Lower bounds from smaller clusters, for ⁷Li π⁻ π⁻ μ⁻

Four point charges move in continuous three-dimensional space, with H = Σ pᵢ²/2mᵢ + Σᵢ<ⱼ qᵢqⱼ/rᵢⱼ and ħ = 1. Particles 1 to 4 are ⁷Li, π⁻, π⁻, μ⁻, with charges +3, −1, −1, −1 and masses 61.84, 1.321, 1.321, 1 in muon masses, so that energies are in muonic hartree. Only Coulomb forces act, and nothing decays. E is the bottom of the spectrum, at zero total momentum, with identical particles symmetric in space. Labels such as 12 name groups of particles. Bound E by splitting H.

Bounds are rounded outwards (lower ones down, upper ones up). Gaps, and percentages of them, come from the printed numbers.

If H is split into pieces, E is at least the sum of their ground energies. An attraction −g/r with kinetic energy νk²/2, where the momentum k is conjugate to the separation, has the ground energy −g²/(2ν). An isolated pair has ν = 1/mᵢ + 1/mⱼ:
attracting pairs | g | ν | energy alone
12, 13 | 3 | 1/61.84 + 1/1.321 | −5.820
14 | 3 | 1/61.84 + 1 | −4.428

Drop the repulsions (23, 24, 34) and divide each particle's kinetic energy equally among its attractions. Rounded down, the pairs get ν₁₂ = ν₁₃ = 0.7623; ν₁₄ = 1.005, so E ≥ −½[2 × 9/0.7623 + 9/1.005] ≥ −16.284. Tuning the shares was found to gain under 1%.

At zero total momentum p₁ can be eliminated, and any combination Σcₙpₙ with cⱼ − cᵢ = 1 (and c₁ = 0) is conjugate to the separation of i and j. A semidefinite program picks
k₁₂ = p₂ + 0.01p₃ + 0.01p₄, ν₁₂ = 0.771
k₁₃ = 0.01p₂ + p₃ + 0.01p₄, ν₁₃ = 0.771
k₁₄ = 0.01p₂ + 0.01p₃ + p₄, ν₁₄ = 1.013
To three decimals, Σνk² is 0.771p₂² + 0.771p₃² + 1.013p₄² + 0.031p₂·p₃ + 0.036p₂·p₄ + 0.036p₃·p₄, and twice the kinetic energy is 0.773p₂² + 0.773p₃² + 1.016p₄² + 0.032p₂·p₃ + 0.032p₂·p₄ + 0.032p₃·p₄. Unrounded, the latter minus the former is positive semidefinite. So E ≥ −½[2 × 9/0.771 + 9/1.013] ≥ −16.116.

A triple can also keep part of a repulsion. Each takes a positive part of the kinetic form, which fixes its three ν (rounded here, with their shares of the isolated values; the rest of each is spent in triples that lack that pair). Its energy is at least inf (hφ)/φ for its Hamiltonian h and any φ > 0 (Barta). Here log φ is a polynomial of 255 terms in compactified distances, and Bernstein expansions verify the infimum. With optimized shares:
123: potential −1.71/r₁₂ − 1.71/r₁₃ + 1/r₂₃, with ν₁₂ = 0.4305 (56%), ν₁₃ = 0.4305 (56%), ν₂₃ = 0.7788 (51%). Its pair 12 alone would have −3.396, and the triple is above −4.6573.
124 (and likewise 134): potential −1.29/r₁₂ − 1.5/r₁₄ + 1/r₂₄, with ν₁₂ = 0.3420 (44%), ν₁₄ = 0.5069 (50%), ν₂₄ = 0.7465 (42%). Its pair 12 alone would have −2.433, and the triple is above −2.9460.
So E ≥ −4.6573 − 2 × 2.9460 ≥ −10.550.

From above, 200 correlated Gaussians give E ≤ −10.422, in ball arithmetic. Relative to that energy:
pieces | E ≥ | gap | seconds
pairs, equal shares | −16.284 | 56% | –
pairs, mixed momenta | −16.116 | 55% | 0.03
triples | −10.550 | 1.2% | 53
Thus −10.550 ≤ E ≤ −10.422, from the row for triples. Triples close 98% of the gap that pairs leave.

The rest is uncertified. The triples' own trial energies add up to −10.519, so up to about 24% of their gap comes from bounding them, and the rest from the splitting. With the repulsions dropped, the best triples would give about −16.1. In the Gaussian state the repulsion is 1.87 (23) and 2.78 (24, 34), or 82% of the pairs' gap of 5.694. Each triple's mean in that state exceeds its bound. The last column is the loss, relative to |E|, of the best splitting without that triple and its copies.
triple | mean | excess, over all copies | loss without it
123 | −4.6148 | 0.0425 | 19%
124 (×2) | −2.9040 | 0.0840 | 32%

The relaxations' optimal ⟨1/r⟩, beside the Gaussian state's:
pairs | coupling | pairs' optimum | triples' optimum | Gaussians
12, 13 | −3 | 3.89 | 3.2 | 3.25
14 | −3 | 2.96 | 2.0 | 1.99
23 | +1 | dropped | 1.8 | 1.87
24, 34 | +1 | dropped | 1.3 | 1.39